Testing ten moments of four fermion modes

The c are fermion operators, and n = c†c. Does any state have these means?
  (a) ⟨n₁⟩ = 0.8, ⟨n₃⟩ = 0.5, ⟨n₄⟩ = 0.6, ⟨n₁n₃⟩ = 0.4, ⟨n₁n₄⟩ = 0.4, ⟨n₂n₄⟩ = 0.1, ⟨c†₁c₃⟩ = −0.2, ⟨n₁c†₂c₄⟩ = 0, ⟨n₄c†₁c₃⟩ = −0.2, ⟨c†₁c†₄c₃c₂⟩ = 0
  (b) ⟨n₁⟩ = 0.9, ⟨n₃⟩ = 0.2, ⟨n₄⟩ = 0.5, ⟨n₁n₃⟩ = 0.1, ⟨n₁n₄⟩ = 0.4, ⟨n₂n₄⟩ = 0, ⟨c†₁c₃⟩ = −0.2, ⟨n₁c†₂c₄⟩ = 0.4, ⟨n₄c†₁c₃⟩ = −0.2, ⟨c†₁c†₄c₃c₂⟩ = 0.2
  (c) ⟨n₁⟩ = 0.2, ⟨n₃⟩ = 0.5, ⟨n₄⟩ = 0.7, ⟨n₁n₃⟩ = 0.1, ⟨n₁n₄⟩ = 0, ⟨n₂n₄⟩ = 0.4, ⟨c†₁c₃⟩ = −0.2, ⟨n₁c†₂c₄⟩ = 0, ⟨n₄c†₁c₃⟩ = 0, ⟨c†₁c†₄c₃c₂⟩ = 0.3
  (d) ⟨n₁⟩ = 0.1, ⟨n₃⟩ = 0.7, ⟨n₄⟩ = 0.3, ⟨n₁n₃⟩ = 0.1, ⟨n₁n₄⟩ = 0.1, ⟨n₂n₄⟩ = 0.1, ⟨c†₁c₃⟩ = 0.1, ⟨n₁c†₂c₄⟩ = 0.1, ⟨n₄c†₁c₃⟩ = −0.3, ⟨c†₁c†₄c₃c₂⟩ = −0.1

(a) For A = x₁·n₁ + x₂·c†₁c₃ + x₃·c†₂c₄ + x₄·n₄ with real x, every state has ⟨A†A⟩ = xᵀMx ≥ 0 (the G condition). Here Mᵢⱼ is the real part of ⟨Oᵢ†Oⱼ⟩, for the operators O in A. The given means are real, so the adjoint of each operator has the same mean:
  M₁₁ = ⟨n₁⟩; M₁₂ = ⟨c†₁c₃⟩; M₁₃ = ⟨n₁c†₂c₄⟩; M₁₄ = ⟨n₁n₄⟩
  M₂₂ = ⟨n₃⟩ − ⟨n₁n₃⟩; M₂₃ = −⟨c†₁c†₄c₃c₂⟩; M₂₄ = ⟨n₄c†₁c₃⟩
  M₃₃ = ⟨n₄⟩ − ⟨n₂n₄⟩; M₃₄ = 0
  M₄₄ = ⟨n₄⟩
With the given numbers, M = [[0.8, −0.2, 0, 0.4], [−0.2, 0.1, 0, −0.2], [0, 0, 0.5, 0], [0.4, −0.2, 0, 0.6]]. No principal 2 × 2 minor is negative. Completing squares,
  10xᵀMx = 5x₃² + (−2x₁ + x₂ − 2x₄)² + 4x₁² + 2x₄².

No square has a negative coefficient, which proves nothing by itself. But the means are those of −2|1010⟩ − 2|1001⟩ + |0101⟩ + |0011⟩ (created in the order of the modes), of squared norm 10.

(b) With the given numbers, M = [[0.9, −0.2, 0.4, 0.4], [−0.2, 0.1, −0.2, −0.2], [0.4, −0.2, 0.5, 0], [0.4, −0.2, 0, 0.5]]. Completing squares,
  10xᵀMx = (1/5)(4x₁ − 2x₂ + 5x₃)² + (1/5)(−2x₁ + x₂ − 10x₄)² + 5x₁² − 15x₄².

The squared forms are independent, so a negative coefficient makes xᵀMx negative for some x, and no state has these means. For example, A = n₄ + 2c†₁c₃ + c†₂c₄ demands 4⟨n₃⟩ + 2⟨n₄⟩ − 4⟨n₁n₃⟩ − ⟨n₂n₄⟩ + 4⟨n₄c†₁c₃⟩ − 4⟨c†₁c†₄c₃c₂⟩ ≥ 0, but 4·0.2 + 2·0.5 − 4·0.1 + 4·(−0.2) − 4·0.2 = −0.2.

(c) With the given numbers, M = [[0.2, −0.2, 0, 0], [−0.2, 0.4, −0.3, 0], [0, −0.3, 0.3, 0], [0, 0, 0, 0.7]]. Completing squares,
  10xᵀMx = 7x₄² + 2(x₁ − x₂)² + 3(−x₂ + x₃)² − x₂².

No state has these means: A = n₁ + c†₁c₃ + c†₂c₄ demands ⟨n₁⟩ + ⟨n₃⟩ + ⟨n₄⟩ + 2⟨c†₁c₃⟩ − ⟨n₁n₃⟩ − ⟨n₂n₄⟩ + 2⟨n₁c†₂c₄⟩ − 2⟨c†₁c†₄c₃c₂⟩ ≥ 0, but 0.2 + 0.5 + 0.7 + 2·(−0.2) − 0.1 − 0.4 − 2·0.3 = −0.1.

(d) With the given numbers, M = [[0.1, 0.1, 0.1, 0.1], [0.1, 0.6, 0.1, −0.3], [0.1, 0.1, 0.2, 0], [0.1, −0.3, 0, 0.3]]. Completing squares,
  10xᵀMx = (1/2)(x₁ + x₂ + 2x₃)² + (1/2)(x₁ + x₂ + 2x₄)² + (−4x₂ + x₄)² − 11x₂².

No state has these means: A = 2n₁ − n₄ − c†₁c₃ demands 4⟨n₁⟩ + ⟨n₃⟩ + ⟨n₄⟩ − 4⟨c†₁c₃⟩ − ⟨n₁n₃⟩ − 4⟨n₁n₄⟩ + 2⟨n₄c†₁c₃⟩ ≥ 0, but 4·0.1 + 0.7 + 0.3 − 4·0.1 − 0.1 − 4·0.1 + 2·(−0.3) = −0.1.